Ground-state conditions that use the Hamiltonian: 4 electrons in 6 orbitals of thionyl imide

Thionyl imide (HNOS, SMILES N=S=O). Bond lengths in Å: N–S 1.52; S–O 1.44. We keep 4 electrons in 6 localized RHF/6-31G orbitals, and freeze the other 28. Filled in the mean field: 1 = sp(S), 2 = π(N–S). Empty: 3 = π*(N–S–O), 4 = outer sp(S), 5 = outer π(N–S), 6 = outer π′(N–S). Outer orbitals lie beyond the valence shells.

H = Σ h_pq E_pq + ½ Σ (pq|rs)(E_pq E_rs − δ_qr E_ps), where E_pq = a_p†a_q + b_p†b_q, and a and b annihilate up and down electrons. Our bounds are for this finite model, defined by these rounded integrals, with h_pq = h_qp, (pq|rs) = (qp|rs) = (rs|pq) and all others zero. Repulsion integrals under 12 were replaced by their mean field. All energies are in millihartree.
h11 = −2055, h22 = −1671, h33 = −1365, h44 = −936, h55 = −533, h66 = −630, h14 = 207, h23 = 97, h25 = 168, h26 = −76, h35 = −91, h36 = 119, h56 = 225
(11|11) = 612, (11|22) = 356, (11|33) = 372, (11|44) = 425, (11|55) = 282, (11|66) = 318, (22|22) = 454, (22|33) = 417, (22|44) = 289, (22|55) = 412, (22|66) = 309, (33|33) = 426, (33|44) = 294, (33|55) = 375, (33|66) = 311, (44|44) = 350, (44|55) = 247, (44|66) = 277, (55|55) = 416, (55|66) = 280, (66|66) = 284
(12|12) = 35, (13|13) = 45, (14|14) = 67, (23|23) = 128, (25|25) = 62, (26|26) = 25, (35|35) = 65, (36|36) = 38, (45|45) = 14, (46|46) = 38, (56|56) = 52
(11|14) = −120, (11|23) = −97, (11|25) = −56, (11|26) = 38, (11|35) = 40, (11|36) = −49, (11|56) = −44, (22|14) = −43, (22|23) = 57, (22|25) = −70, (22|35) = −48, (22|36) = −70, (22|56) = 47, (33|14) = −49, (33|23) = 27, (33|25) = −79, (33|35) = −33, (33|36) = −59, (33|56) = 31, (44|14) = −49, (44|23) = −53, (44|25) = −28, (44|26) = 14, (44|35) = 17, (44|36) = −21, (44|56) = −29, (55|14) = −26, (55|23) = 91, (55|25) = −58, (55|35) = −65, (55|36) = −60, (55|56) = 70, (66|14) = −25, (66|23) = −16, (66|25) = −34, (66|36) = −24
(12|13) = −39, (12|15) = −14, (12|45) = 16, (12|46) = −26, (13|15) = 16, (13|45) = −18, (13|46) = 29, (14|23) = 26, (14|25) = 20, (14|26) = −20, (14|35) = −17, (14|36) = 24, (23|25) = −25, (23|26) = −33, (23|35) = −75, (23|36) = −17, (23|56) = 75, (25|35) = 37, (25|36) = 38, (25|56) = −18, (26|35) = 32, (26|56) = −16, (35|36) = 20, (35|56) = −44, (36|56) = −15, (45|46) = −18

We want to raise a lower bound on the energy E of the lowest singlet by using that it is an eigenstate, and not just any state. The variational 2-RDM (two-electron reduced density matrix) lower bound, or bootstrap, is a semidefinite program. Its unknowns are the one- and two-body moments (expectation values), and it minimizes ⟨H⟩ under conditions that the true state meets. The moments that it finds, the minimizer, need not be those of any state. They can be taken real, and averaged over spin rotations and the changes of orbitals' signs that leave H unchanged. They obey the sum rules ⟨N⟩ = 4, ⟨E_pq N⟩ = 4⟨E_pq⟩ and ⟨S²⟩ = 0, with ⟨b_p†a_q S₊⟩ = 0 since S₊ = Σ a_p†b_p annihilates a singlet. The usual conditions are ⟨O†O⟩ ≥ 0 for every O that removes two electrons (the P condition), adds two (Q) or moves one (G), and each splits into a singlet and a triplet block by the spin of O. We first tried the removal, attachment and spin-flip conditions below on top of P, Q and G, with thresholds just under the exact ones, but together they closed under 1% of the gap. So, to give them more to do, we start with Q alone. At each step we try further conditions, going on to larger ones, up to a limit, if none gains much. We shortlist them by their results, and from that list keep the cheapest that gains at least half as much as the best.

For orbital 1, say, α1 = a1†a1, β1 = b1†b1, α1′ = 1 − α1, n1 = E11, m1 = 2 − n1, S1 is its spin, and z1, s1 and d1 project on zero, single and double occupation. A configuration lists the number of electrons in each orbital. The upper bound comes from a trial state, here the lowest singlet eigenvector, at −5067.350. Its main configurations, with their weights rounded down, are 220000 95.8%, 202000 3.4%, 020200 0.13%, 022000 0.10%, 111100 0.09%, 201001 0.07%. Numbers are computed in floating point unless they are called proved. Proved bounds are rounded outwards. Unproved energies and gains can be off by 1 in their last digit, as we round them so that they add up. Working uses the printed numbers, an expectation value given without working uses the unrounded moments, and a 0 may be a small number rounded.

If O takes the state into sectors whose energies are all at least E + Δ, then ⟨O†[H, O]⟩ ≥ Δ⟨O†O⟩. With O a combination of single annihilators (removal) or creators (attachment), this is a matrix condition on the two-body moments, as in the extended Koopmans theorem. For spin flips, O is a combination of the a_p†b_q, and we add the same inequality for O†, which cancels the three-body terms.

We need proved thresholds Δ. The trial state proves E ≤ −5067.350, and P, Q and G prove these bounds on the neighbouring sectors, all rounded outwards.
Removing an electron gives a doublet, at least −4520.338. So removal energies are at least −4520.338 − (−5067.350) ≥ 547.
Adding an electron gives a doublet, at least −5040.070. So attachment energies are at least −5040.070 − (−5067.350) ≥ 27.
Flipping a spin gives a triplet, at least −4882.279. So spin-flip energies are at least −4882.279 − (−5067.350) ≥ 185.

Step 1. Q alone gives −8742.495, which leaves a gap of 3675.145. We show a few of the moments, rounded, in units of 10⁻³. We mostly pick ones that differ a lot from the trial state's, or that a test below depends on.
moment | meaning | trial state | minimizer
d4 | outer sp(S) doubly occupied | 1 | −2954
n6 | electrons in outer π′(N–S) | 2 | 1113
n3n6 | electrons in π*(N–S–O) times electrons in outer π′(N–S) | 1 | 1680
n4n5 | electrons in outer sp(S) times electrons in outer π(N–S) | 1 | 9826
S4·S5 | spin correlation of outer sp(S) and outer π(N–S) | 0 | −2060
E53 | an electron from π*(N–S–O) to outer π(N–S) | −1 | 875
E65 | an electron from outer π(N–S) to outer π′(N–S) | −1 | −1570
Against the trial state, the minimizer changes the terms of H that move no electrons by −1454.86. Among the others, it saves most on moving an electron from outer π(N–S) to outer π′(N–S) (−1480.58), then an electron from π*(N–S–O) to outer π(N–S) (−467.36).

The largest Δ at which each condition holds in the trial state is 552 for removal, 47 for attachment and 186 for spin flips, and in the minimizer −293, 740 and −7. That leaves out the eigenvectors of the right-hand side's matrix with eigenvalues under 0.0001.

At each step we search separately for broken removal, attachment and spin-flip inequalities, and reserve up to two numbered tests for them in this step, and up to one in each later step, even if other kinds of test promise more. To find the other numbered tests, we scan thousands of simple inequalities at the minimizer, and pick a few that it breaks, favouring short ones with a large estimated gain.

(1) This tests the energy of flipping a spin in outer sp(S), with O = a4†b4. We write out the commutator's largest terms, with the moments as plain numbers, and add the others last.
⟨[O†, [H, O]]⟩ = ⟨24 E65n4 + (112/3) S4·S5 + 48 E45E64 + (304/3) S4·S6 + 26 E41n5 + 49 E41n3 + 49 E41n4 + …⟩ = 24(7.7307) + (112/3)(−2.0599) + 48(−1.5214) + (304/3)(−0.6667) + 26(−1.2284) + 49(0.6468) + 49(0.4016) + 9.06 ≈ −3.46
⟨O†O + OO†⟩ = ⟨n4 − 2 d4⟩ = 3.9544
With Δ = 185, ⟨[O†, [H, O]]⟩ − Δ⟨O†O + OO†⟩ = −3.46 − 185(3.9544) ≈ −735.02, which is impossible. The trial state gives 2.49.

(2) This tests the energy of removing an electron from π*(N–S–O) and outer π′(N–S), with O = b3 + b6.
⟨O†[H, O]⟩ = ⟨−264.5 E63n4 − 271.25 n3n6 − 108 n5n6 − 136.5 n3n4 − 152.25 n3n5 − 256.5 n6 − 367 d3 + …⟩ = −264.5(−2.429) − 271.25(1.6796) − 108(−3.3438) − 136.5(−2.5532) − 152.25(−2.1357) − 256.5(1.1132) − 367(0.726) + (−595.64) ≈ 74.06
⟨O†O⟩ = ⟨½ n3 + ½ n6 + E63⟩ = 1.9112
With Δ = 547, ⟨O†[H, O]⟩ − Δ⟨O†O⟩ = 74.06 − 547(1.9112) ≈ −971.37, which is impossible. The trial state gives 11.37.

(3) An orbital that is empty or doubly occupied acts as a spin ½ (Anderson's pseudospin), which adding a pair flips. W = ¼[(n4 − 1)(n5 − 1) − (E45² + E54²)] is a product of the pseudospins of outer sp(S) and outer π(N–S). It is ¼ or −¾ if neither is singly occupied, and otherwise 0. So W ≤ ¼(1 − s4).
⟨¼(1 − s4) − W⟩ = ⟨¼ n5 + ½ d4 − ¼ n4n5 + ½ E54²⟩ = ¼(−794) + ½(−2954) − ¼(9826) + ½(0) = −4132, which is impossible. The trial state gives 1.2.

Erdahl's T2 condition is ⟨O†O + OO†⟩ ≥ 0 for any sum O of products of a creator followed by two annihilators. The three-body terms cancel. Three sets in braces give the orbitals for each of O's three factors. Doublet or quartet limits O to that spin. We can ask that a few orbitals have a positive reduced density matrix, with only the electron numbers and spins that the other orbitals can complete. Its higher moments are new unknowns, shared with any other condition on those orbitals.
A condition's cost is its number of Lagrange multipliers: one for an equation or inequality, and r(r + 1)/2 for each spin block with r rows, which makes 2034 for P, Q and G. Its least eigenvalue is that of its matrix at the current minimizer, in the moments' units, with a row for each distinct product of operators. Its gain is the rise in the bound when we add it and solve again. A density matrix has a row for each allowed state. Higher moments are chosen to make the least eigenvalue as large as possible, even where kept conditions share them.
To search for good orbitals for a type of condition, we estimate the gains of many choices, solve with up to three of the most promising, and list the best. Other candidates may just take the orbitals of a numbered test. In all we solve with 15 conditions, and list 11.
condition | cost | least eigenvalue | gain
(2) alone | 1 | – | 109.491
(1) alone | 1 | – | 181.113
density matrix of {4,5} | 15 | −2066 | 714.708
removal energies ≥ 547 | 21 | – | 590.589
attachment energies ≥ 27 | 21 | – | 0.000
triplet P | 120 | −1000 | 2649.185
quartet T2 on {5,6}†{1,4,5,6}{3,4,5,6} | 210 | −5513 | 2006.800
singlet P | 231 | −2997 | 3174.462
triplet G | 666 | −5993 | 3568.725
singlet G | 666 | −11984 | 3664.653
spin-flip energies ≥ 185 | 666 | – | 1391.338
We keep triplet P, and the gap falls to 1025.960.

Step 2.
moment | meaning | trial state | minimizer
n3n4 | electrons in π*(N–S–O) times electrons in outer sp(S) | 1 | 2824
S3·S4 | spin correlation of π*(N–S–O) and outer sp(S) | 0 | −2077
S3·S5 | spin correlation of π*(N–S–O) and outer π(N–S) | 0 | 626
S4·S6 | spin correlation of outer sp(S) and outer π′(N–S) | 0 | 600
E65 | an electron from outer π(N–S) to outer π′(N–S) | −1 | −17

(4) This tests the energy of removing an electron from π(N–S), π*(N–S–O) and outer π′(N–S), with O = 2 b2 − 2 b3 − b6.
⟨O†[H, O]⟩ = ⟨2156 − 673 n3n4 + 1343 E32n4 + 1957 E32n3 − 1405 E32 − 1478 d3 + 1266 m2n3 + …⟩ = 2156 − 673(2.8235) + 1343(1.1959) + 1957(−0.6586) − 1405(−0.6995) − 1478(−0.6255) + 1266(0.6312) + (−226) ≈ 3053.38
⟨O†O⟩ = ⟨4 − 2 m2 + 2 n3 + ½ n6 − 4 E32 − 2 E62 + 2 E63⟩ = 7.0238
With Δ = 547, ⟨O†[H, O]⟩ − Δ⟨O†O⟩ = 3053.38 − 547(7.0238) ≈ −788.64, which is impossible. The trial state gives 67.7.

(5) This tests the amplitude for moving an electron from outer π(N–S) to outer π′(N–S) with the P operators u = a4b6 and v = b4a5.
⟨u†u⟩ = ⟨α4β6⟩ = ⟨¼ n4n6 − ⅓ S4·S6⟩ = ¼(−777) − ⅓(600) ≈ −394, which is already impossible
⟨v†v⟩ = ⟨β4α5⟩ = ⟨¼ n4n5 − ⅓ S4·S5⟩ = ¼(−541) − ⅓(422) ≈ −276, which is already impossible
⟨u†v⟩ = ⟨−a4†b6†b4a5⟩ = ⟨−⅙ E65n4 − ⅓ E45E64⟩ = −⅙(234) − ⅓(269) ≈ −129
For O = 5u + 3v, ⟨O†O⟩ = 25(−394) + 9(−276) + 30(−129) = −16204, which is impossible. The trial state gives 5.5.

The stability condition is ⟨[O†, [H, O]]⟩ ≥ 0 for every combination O of the E_pq, which keeps N and S and so can't lower the energy.
We solve with 15 conditions, and list 12.
condition | cost | least eigenvalue | gain
(4) alone | 1 | – | 25.707
(5) alone | 1 | – | 100.500
removal energies ≥ 547 | 21 | – | 35.328
attachment energies ≥ 27 | 21 | – | 0.000
quartet T2 on {3,5,6}†{1,6}{4,6} | 45 | −1592 | 223.130
density matrix of {4,5,6} | 91 | −231 | 395.821
density matrix of {3,5,6} | 91 | −244 | 484.888
singlet P | 231 | −1000 | 1002.659
triplet G | 666 | −1927 | 993.206
singlet G | 666 | −2917 | 1018.846
spin-flip energies ≥ 185 | 666 | – | 786.868
stability condition | 666 | – | 0.000
The last addition has cut the gain of removal energies ≥ 547 from 590.589 to 35.328. We keep singlet P, and the gap falls to 23.301.

Step 3.
moment | meaning | trial state | minimizer
m1 | holes in sp(S) | 7 | 33
z1 | sp(S) empty | 3 | 20
m2n4 | holes in π(N–S) times electrons in outer sp(S) | 3 | 56
E41² | a pair from sp(S) to outer sp(S) | −74 | −253
E41E32 | electrons from sp(S) to outer sp(S) and from π(N–S) to π*(N–S–O) | −62 | −358
With K = n3 + n4 + n5 + n6 electrons excited, ⟨K(K − 1)⟩/⟨K⟩ would be 1 for double excitations alone. It is 1.00 in the trial state and 2.06 in the minimizer, whose excitations come in larger bunches.

T2′ extends T2 by letting each of its two squares add its own single annihilators, on any of the same orbitals, to O.
(6) This tests the amplitude for moving two electrons from sp(S) and π(N–S) to π*(N–S–O) and outer sp(S) with the T2′ operators u = a4, v = a3†a1a2, w = b3†a1b2 and x = b4†a1b1, writing (u,v) for ⟨u†v + vu†⟩.
⟨u†u⟩ = ⟨α4⟩ = ⟨½ n4⟩ = ½(29) = 14.5
(v,v) = ⟨α1α2α3′ + α1′α2′α3⟩ = ⟨1 − ½ m1 − ½ m2 − ½ n3 + ¼ m1m2 + ¼ m1n3 + ¼ m2n3 + ⅓ S1·S2 − ⅓ S1·S3 − ⅓ S2·S3⟩ = 1000 − ½(33) − ½(76) − ½(69) + ¼(51) + ¼(49) + ¼(132) + ⅓(4) − ⅓(2) − ⅓(1) ≈ 969
(w,w) = ⟨α1β2β3′ + α1′β2′β3⟩ = ⟨1 − ½ m1 − ½ m2 − ½ n3 + ¼ m1m2 + ¼ m1n3 + ¼ m2n3 − ⅓ S1·S2 + ⅓ S1·S3 − ⅓ S2·S3⟩ = 1000 − ½(33) − ½(76) − ½(69) + ¼(51) + ¼(49) + ¼(132) − ⅓(4) + ⅓(2) − ⅓(1) = 968
(x,x) = ⟨α1β1β4′ + α1′β1′β4⟩ = ⟨1 − m1 − ½ n4 + z1 + ½ m1n4⟩ = 1000 − 33 − ½(29) + 20 + ½(57) = 1001
⟨u†v⟩ = ⟨a3†a4†a2a1⟩ = ⟨⅙ E31E42 − ⅙ E41E32⟩ = ⅙(217) − ⅙(−358) ≈ 96
⟨u†w⟩ = ⟨−a4†b3†b2a1⟩ = ⟨−⅙ E31E42 − ⅓ E41E32⟩ = −⅙(217) − ⅓(−358) ≈ 83
⟨u†x⟩ = ⟨−a4†b4†b1a1⟩ = ⟨−½ E41²⟩ = −½(−253) = 126.5
(v,w) = ⟨a2†b3†b2a3⟩ = ⟨−⅔ S2·S3⟩ = −⅔(1) ≈ −0.7
(v,x) = ⟨a2†b4†b1a3⟩ = ⟨⅙ E21E43 + ⅓ E41E23⟩ = ⅙(5) + ⅓(−10) = −2.5
(w,x) = ⟨−b2†b4†b3b1⟩ = ⟨−⅙ E21E43 + ⅙ E41E23⟩ = −⅙(5) + ⅙(−10) = −2.5
For O = 11u − v − w − x and R = −v − w − x, ⟨O†O + RR†⟩ = 121(14.5) + 969 + 968 + 1001 − 22(96) − 22(83) − 22(126.5) + 2(−0.7) + 2(−2.5) + 2(−2.5) ≈ −2040, which is impossible. The trial state gives 1742. Mixing in 2040/3782 ≈ 54% of the trial state would repair it, so alone it can close at most that much of the gap.

(7) The spin of outer sp(S) can couple to sp(S) only while that holds one electron, and S1·S4 is −¾ in a singlet and ¼ in a triplet. So S1·S4 ≥ −¾ s1.
⟨¾ s1 + S1·S4⟩ = ¾(−7) + (−1) = −6.25, which is impossible. The trial state gives 0.

We solve with 15 conditions, and list 11.
condition | cost | least eigenvalue | gain
(6) alone | 1 | – | 3.564
density matrix of {1,4} | 15 | −1.1 | 0.718
removal energies ≥ 547 | 21 | – | 0.000
attachment energies ≥ 27 | 21 | – | 0.000
(7) for every choice of orbitals | 30 | – | 0.792
density matrix of {1,2,4} | 91 | −2.0 | 7.232
T2′ on {3,4}†{1}{1,2} | 108 | −19 | 5.814
quartet T2 on {2,3,4,6}†{2,3}{1,3,4} | 210 | −43 | 12.721
singlet G | 666 | −108 | 22.186
spin-flip energies ≥ 185 | 666 | – | 0.000
triplet G | 666 | −7.8 | 3.169
We keep quartet T2 on {2,3,4,6}†{2,3}{1,3,4}, and the gap falls to 10.580.

Step 4. The unit is now 10⁻⁴.
moment | meaning | trial state | minimizer
n5 | electrons in outer π(N–S) | 25 | 68
z1 | sp(S) empty | 26 | 65
m1m2 | holes in sp(S) times holes in π(N–S) | 26 | 206
m2n4 | holes in π(N–S) times electrons in outer sp(S) | 26 | 191
E41E52 | electrons from sp(S) to outer sp(S) and from π(N–S) to outer π(N–S) | −470 | −2154
Against the trial state, the minimizer changes the terms of H that move no electrons by +11.30. Among the others, it saves most on moving two electrons from sp(S) and π(N–S) to outer sp(S) and outer π(N–S) (−6.74), then a pair from sp(S) to outer sp(S) (−4.17), then two electrons from sp(S) and π(N–S) to outer sp(S) and outer π′(N–S) (−3.54).
⟨K(K − 1)⟩/⟨K⟩ is 1.40, against 1.00 in the trial state.

(8) This tests the energy of removing an electron from π(N–S), outer π(N–S) and outer π′(N–S), with O = b2 + 8 b5 + 7 b6.
⟨O†[H, O]⟩ = ⟨540 − 32056 n5 + 13474 m2n5 − 51856.5 E65 + 22389.5 E65m2 − 1440 E52² + 14270 E65m1 + …⟩ = 540 − 32056(0.0068) + 13474(0.0127) − 51856.5(−0.0029) + 22389.5(−0.0056) − 1440(−0.0794) + 14270(−0.0074) + (−118.97) ≈ 407.91
⟨O†O⟩ = ⟨1 − ½ m2 + 32 n5 + (49/2) n6 + 8 E52 + 7 E62 + 56 E65⟩ = 0.8011
With Δ = 547, ⟨O†[H, O]⟩ − Δ⟨O†O⟩ = 407.91 − 547(0.8011) ≈ −30.29, which is impossible. The trial state gives 15.83. So alone it can close at most 30.29/46.12 ≈ 66% of the gap.

(9) An odd number of electrons in π(N–S) leaves a net spin. With Y = m2 − 1 and T = 2 S1 + S2, Y + 2Tz is odd, so its square is at least 1, and averaging over rotations gives 3Y² + 4T² ≥ 3.
⟨Y²⟩ = ⟨1 − m2 + 2 z2⟩ = 10000 − 810 + 2(380) = 9950
⟨T²⟩ = ⟨3 s1 + ¾ s2 + 4 S1·S2⟩ = 3(−14) + ¾(51) + 4(−12) ≈ −52
⟨3Y² + 4T² − 3⟩ = 3(9950) + 4(−52) − 30000 = −358, which is impossible. The trial state gives 253. So alone it can close at most 358/611 ≈ 59% of the gap.

We solve with 14 conditions, and list 10.
condition | cost | least eigenvalue | gain
(9) alone | 1 | – | 0.280
(8) alone | 1 | – | 0.014
removal energies ≥ 547 | 21 | – | 0.058
attachment energies ≥ 27 | 21 | – | 0.000
(9) for every choice of orbitals | 30 | – | 0.331
density matrix of {1,2,4} | 91 | −4.2 | 2.617
quartet T2 on {1,4}†{1,2,4}{1,3,5} | 136 | −80 | 3.883
singlet G | 666 | −321 | 9.664
triplet G | 666 | −29 | 1.821
spin-flip energies ≥ 185 | 666 | – | 0.000
We keep singlet G, and the gap falls to 0.916.

Step 5. The unit is now 10⁻⁵.
moment | meaning | trial state | minimizer
z1 | sp(S) empty | 262 | 365
m1m2 | holes in sp(S) times holes in π(N–S) | 259 | 480
S1·S2 | spin correlation of sp(S) and π(N–S) | −10 | 30
S1·S4 | spin correlation of sp(S) and outer sp(S) | −167 | −165
E41² | a pair from sp(S) to outer sp(S) | −7394 | −8573

(10) W = 2 S1·S4 + S1·S3 vanishes unless sp(S) has an unpaired electron. If only orbital 4 has one too, W ≥ −3/2, and if only 3 has, W ≥ −¾. If both have, W is ¾ in the quartet and −¾ ± ½√3 in the doublets. So, rounding down, W ≥ −(13/8) s1.
⟨(13/8) s1 + 2 S1·S4 + S1·S3⟩ = (13/8)(104) + 2(−165) + 24 = −137, which is impossible. The trial state gives 36.

(11) An odd number of electrons in outer sp(S) and outer π(N–S) leaves a net spin. With Y = n4 + n5 − 1 and T = 2 S1 + S4 − S5, Y + 2Tz is odd, so 3Y² + 4T² ≥ 3.
⟨Y²⟩ = ⟨1 − n4 − n5 + 2 d4 + 2 d5 + 2 n4n5⟩ = 100000 − 575 − 296 + 2(190) + 2(79) + 2(62) = 99791
⟨T²⟩ = ⟨3 s1 + ¾ s4 + ¾ s5 + 4 S1·S4 − 4 S1·S5 − 2 S4·S5⟩ = 3(104) + ¾(195) + ¾(138) + 4(−165) − 4(25) − 2(−4) ≈ −190
⟨3Y² + 4T² − 3⟩ = 3(99791) + 4(−190) − 300000 = −1387, which is impossible. The trial state gives 370.

We solve with 12 conditions, and list 10.
condition | cost | least eigenvalue | gain
attachment energies ≥ 27 | 21 | – | 0.000
removal energies ≥ 547 | 21 | – | 0.000
density matrix of {1,2,4} | 91 | −7.4 | 0.208
density matrix of {1,4,5} | 91 | −7.4 | 0.184
density matrix of {1,3,4} | 91 | −8.8 | 0.201
(11) for every choice of orbitals | 120 | – | 0.111
quartet T2 on {1,4}†{1,2,4}{1,3,5} | 136 | −65 | 0.283
quartet T2 on {2,3,5}†{2,5,6}{3,5,6} | 171 | −75 | 0.304
triplet G | 666 | −94 | 0.391
spin-flip energies ≥ 185 | 666 | – | 0.000
We keep the density matrix of {1,2,4}, and the gap falls to 0.708.

How much does the threshold matter? The least spin-flip energy, from the sectors' lowest eigenvalues, is 186.0. We impose the spin-flip condition with several thresholds, valid or not.
Δ | bound at the start | with our other additions
−15 | −8742.495 | −5068.058
185 | −7351.157 | −5068.058
191 | −7343.342 | −5065.701
206 | −7325.749 | −5022.369
286 | −7260.801 | over 100 above the trial state
From Δ = 191 on, a result lies above the trial state's −5067.350. So a threshold that is only guessed can give a false bound.

Our five additions cost 1318. Leaving out each addition in turn would lose 0.591, 4.596, 0.041, 7.255 and 0.208. For comparison, P, Q and G leave 0.605 alone, or 0.002 with all of T2′.

For the conditions that we kept, the Lagrange multipliers write H as a constant plus terms with nonnegative expectation values (a sum-of-squares certificate, too long to print). Rounding them and the trial state, checking in exact arithmetic and rounding the result outwards proves −5068.059 ≤ E ≤ −5067.350.
Evaluating the certificate in the trial state shows where the remaining gap is, rounded so as to add up: 0.108 in Q, 0.068 in triplet P, 0.150 in singlet P, 0.085 in quartet T2 on {2,3,4,6}†{2,3}{1,3,4}, 0.257 in singlet G and 0.040 in the density matrix of {1,2,4}.